A ±J spin glass on the square bilayer, repeating every 18 sites

The infinite square bilayer consists of the integer points (x, y, z) with z = 0 or 1, with metric R² = x² + y² + z². Spins σ = ±1 have H = −Σ J σσ′, with bonds on the pairs at R² = 1. The couplings have periods (3,0,0) and (0,3,0). A cell's sites are a (0,0,0), b (1,0,0), c (2,0,0), d (0,1,0), e (1,1,0), f (2,1,0), g (0,2,0), h (1,2,0), i (2,2,0), j (0,0,1), k (1,0,1), l (2,0,1), m (0,1,1), n (1,1,1), o (2,1,1), p (0,2,1), q (1,2,1), r (2,2,1). Two letters name a bond, which may cross into the next cell. Unless listed, J = 1.

Sample 1: J = −1 on bk, cf, cl, fo, hq, kn, mo, mp, pr.
Sample 2: J = −1 on ac, aj, bh, bk, cl, eh, gh, hq, ir, jk, jp, kq, lo, lr, mo, or, pq.
Sample 3: J = −1 on ab, aj, bh, bk, gh, jl, jp, no, or, pr.
Sample 4: J = −1 on cl, df, nq, pr.

Bound each sample's ground-state energy per cell, E₀, over all configurations of the infinite lattice.

Per cell, E = −S + 2W, where S is the sum of the strengths |J|, and W is that sum over the broken (positive) terms. A loop with a negative product of J is frustrated: it must break a bond. If such loops are weighted so that those through each term add to at most its strength, their total weight is at most W. Those tried here repeat no letter, and loops must close in the infinite lattice.

Sample 1 has S = 45. Its shortest candidates have 4 terms (abkj, acfd, aclj, bcfe, cfol, cirl, dgpm, efon, ehqn, firo, ghqp, girp, hirq, jknm, jlom, jlrp, klon, mnqp, morp), and the best weights give W ≥ 7. Breaking cf, hq, ir, jk, jl, mp, no in every cell would pay for these, but gives abkqpj no break. Allowing up to 6 terms (117 candidates) gives 8.
The certificate puts weight 1 on acfd, ehqn; 1/2 on cirl, dgpm, firo, jknm, jlom, jlrp, klon, morp, abclkj, abkqpj, bhgpqk, defonm. So E₀ ≥ −45 + 2·8 = −29.
Setting σ = +1 only on j, k, l, o, p, q, r breaks aj, cf, gp, ir, jm, no, nq, pr, so W = 8 and E₀ = −29. The shortest loops proved 88% of W. A ground state can break terms with spare strength only at zero density, and here these are ag, bc, be, bh, ci, de, dg, ef, fi, gh, gi, hi, qr.

Sample 2 has S = 45. Its shortest candidates have 4 terms (abkj, acfd, acig, aclj, admj, bcih, benk, cirl, dfom, efih, ghqp, girp, jknm, klon, mnqp, norq), and the best weights give W ≥ 7. Breaking aj, ci, df, gp, hi, kn, nq in every cell would pay for these, but gives acfigd no break. Allowing up to 6 terms (130 candidates) gives 8.
The certificate puts weight 1/2 on acfd, benk, bcih, cirl, dfom, efih, ghqp, klon, mnqp, norq, abenmj, abclkj, acfigd, bhgpjk, dgirpm, eforqh. So E₀ ≥ −45 + 2·8 = −29.
Setting σ = +1 only on h, i, k, l, p, and reversing all spins with each step of (3,0,0), breaks aj, ci, df, fi, gp, kn, mp, or, so W = 8 and E₀ = −29. The shortest loops proved 88% of W. Strength is spare on ag, de, jl, jm, jp, kq, lo, lr, mo, pr.

Sample 3 has S = 45. Its shortest candidates have 4 terms (abed, abhg, abkj, admj, bcih, bclk, benk, dehg, efon, firo, ghqp, girp, jkqp, jlom, jlrp, klon), and the best weights give W ≥ 15/2. Breaking bc, fo, jm, kn, pr in every cell and ab, de, gh, jk, pq in 1/2 of the cells would pay for these, but gives abenmd only 1/2 of a break. Allowing up to 6 terms (118 candidates) gives 8.
The certificate puts weight 1 on bcih; 1/2 on admj, abed, abkj, benk, dehg, efon, firo, ghqp, jkqp, jlom, jlrp, klon, aclrpg, dfirom. So E₀ ≥ −45 + 2·8 = −29.
Setting σ = +1 only on b, j breaks bc, be, gh, jk, jm, no, or, pr, so W = 8 and E₀ = −29. The shortest loops proved 94% of W. Strength is spare on ac, ag, cf, cl, df, dg, ef, eh, gi, hq, kl, kq, mn, mp, nq, qr.

Sample 4 has S = 45. Its shortest candidates have 4 terms (acfd, aclj, bclk, cfol, cirl, dfig, dfom, ehqn, girp, jlrp, mnqp, morp, norq), and the best weights give W ≥ 4.
The certificate puts weight 1 on acfd, bclk, jlrp, norq. So E₀ ≥ −45 + 2·4 = −37.
Setting σ = +1 on the whole cell breaks cl, df, nq, pr, so W = 4 and E₀ = −37.

All this took 1 s.